Freezing one spin at a time: a lower bound for an 11-site piece of the triangular lattice in the attractive Hubbard model

The sites, with one orbital each, lie on a triangular grid:

   1   2
 3   4       5
   6   7   8   9
    10  11

The 18 nearest-neighbour bonds are 1–2, 3–4, 6–7–8–9, 10–11, 1–3, 1–4, 2–4, 3–6, 4–6, 4–7, 5–8, 5–9, 6–10, 7–10, 7–11 and 8–11. The Hamiltonian is H = −t Σ hᵢⱼ + U Σ nᵢ↑nᵢ↓, where hᵢⱼ = Σσ (c†ᵢσ cⱼσ + h.c.) hops along a bond. Here t = 1 and U = −4, so energies are in units of t.

We bound E₀, the lowest energy of this finite lattice model with 10 electrons, from below using only 11×11 matrices.

Bounds are rounded outwards (lower ones down, upper ones up), unless marked “about”. Gaps and percentages come from the printed numbers.

The one-electron levels are −3.676, −2.525, −1.660, −0.537, 0.239, 0.403, 1, 1.272, 1.482, 1.913 and 2.091, so 10 free electrons close a shell below a gap of 0.164. Minimizing the one-body part and the interaction separately gives about −36.32. From above, the best determinant found gives −26.973 and a Lanczos vector of spin 0 over 213,444 determinants gives E₀ ≤ −28.689, a correlation energy of 1.716.

Every multiplet has a state with five electrons of each spin. Write H = H↑ + H↓, where H↑ has the up spins' one-body terms and half of the interaction. The down electrons don't move in H↑ (a Falicov–Kimball model), so its minimum is found by freezing them on five sites, lowering those by 2, and filling the lowest five levels. H↓ has the same minimum. There are 462 patterns, in 336 symmetry classes, and all were bounded in interval arithmetic in 0.01 s. These are the lowest eight and the highest two. A bond is cut if just one of its ends holds a frozen electron.

frozen on | equivalent patterns | bonds cut | moving electrons there | energy ≥
{2, 3, 5, 6, 11} | 2 | 12 | 3.79 | −14.7839
{2, 3, 5, 8, 10} | 2 | 12 | 3.85 | −14.6882
{2, 3, 6, 8, 11} | 1 | 12 | 3.74 | −14.6823
{2, 3, 5, 7, 11} | 2 | 13 | 3.84 | −14.6512
{1, 2, 5, 6, 11} | 2 | 12 | 3.83 | −14.6511
{2, 3, 5, 7, 10} | 2 | 13 | 3.87 | −14.6031
{2, 3, 5, 10, 11} | 2 | 11 | 3.78 | −14.6009
{2, 3, 5, 6, 8} | 2 | 11 | 3.72 | −14.5805
{5, 7, 8, 9, 11} | 1 | 4 | 3.49 | −13.6504
{3, 5, 8, 9, 11} | 1 | 6 | not unique | −13.5341

With {2, 3, 5, 6, 11} frozen, the filled levels are −4.646, −3.536, −2.781, −2.365 and −1.456, and the next is −0.080. Before rounding, the filled levels add up to the table's first energy, so E₀ ≥ 2×(−14.7839) = −29.5678. That closes 88% of the distance from −36.32 to the upper bound and leaves 51% of the correlation energy.

Nothing yet makes the frozen and the moving electrons share one density, as the two spins do at Sᶻ = 0 in any multiplet. Adding Σ wᵢ(nᵢ↑ − nᵢ↓) to H↑ and subtracting it from H↓ leaves H unchanged, and keeps the halves mirror images. A moving electron now pays wᵢ and a frozen one −wᵢ. The table gives mean densities per spin and site for the pattern above, each rounded on its own, and tuned values of w, with w₁ = 0.

equivalent sites | frozen | moving | trial state | w
1 | 0 | 0.22 | 0.37 | 0
2 | 1 | 0.80 | 0.70 | −0.48
3 | 1 | 0.82 | 0.63 | −0.21
4 | 0 | 0.20 | 0.30 | 0.12
5, 9 | 1/2 | 0.43 | 0.41 | −0.31
6 | 1 | 0.73 | 0.51 | −0.16
7 | 0 | 0.22 | 0.34 | 0.08
8 | 0 | 0.22 | 0.38 | −0.13
10 | 0 | 0.18 | 0.37 | −0.1
11 | 1 | 0.74 | 0.59 | −0.2

lowest patterns now | bonds cut | filled levels' sum ≥ | Σw over the pattern | energy ≥
{2, 3, 7, 8, 10} | 13 | −15.3814 | −0.84 | −14.5414
{2, 4, 5, 8, 10} | 12 | −15.4393 | −0.9 | −14.5393
{1, 3, 4, 7, 11} | 9 | −14.7489 | −0.21 | −14.5389
{1, 5, 6, 8, 10} | 12 | −15.2389 | −0.7 | −14.5389
{2, 3, 5, 7, 11} | 13 | −15.6571 | −1.12 | −14.5371
{1, 2, 6, 8, 11} | 12 | −15.5071 | −0.97 | −14.5371

So E₀ ≥ 2×(−14.5414) = −29.0828, and the gap shrinks by 55%, to 23% of the correlation energy. For other U and electron numbers N the same steps give:

U | N | a lowest pattern at w = 0 | bonds cut | E₀ ≥ | with tuned w | E₀ ≤ (determinant)
0.5 | 10 | {4, 5, 7, 9, 10} | 11 | −15.459 | −15.233 | −15.116
2 | 10 | {4, 5, 7, 8, 10} | 11 | −13.235 | −12.795 | −11.868
4 | 10 | {4, 5, 7, 8, 10} | 11 | −10.987 | −10.612 | −8.342
8 | 10 | {1, 4, 5, 6, 11} | 13 | −8.354 | −8.175 | −5.460
16 | 10 | {1, 5, 6, 9, 11} | 12 | −6.534 | −6.188 | −3.698
−4 | 4 | {4, 8} | 9 | −15.651 | −15.173 | −14.177
−4 | 6 | {4, 8, 10} | 12 | −21.330 | −20.985 | −19.240
−4 | 8 | {1, 5, 6, 11} | 12 | −25.839 | −25.583 | −23.354
−4 | 12 | {2, 3, 5, 7, 10, 11} | 12 | −32.758 | −32.350 | −30.414
−4 | 14 | {2, 3, 5, 7, 9, 10, 11} | 12 | −35.882 | −35.337 | −33.783
−4 | 16 | {1, 2, 3, 5, 7, 9, 10, 11} | 11 | −38.485 | −37.940 | −36.731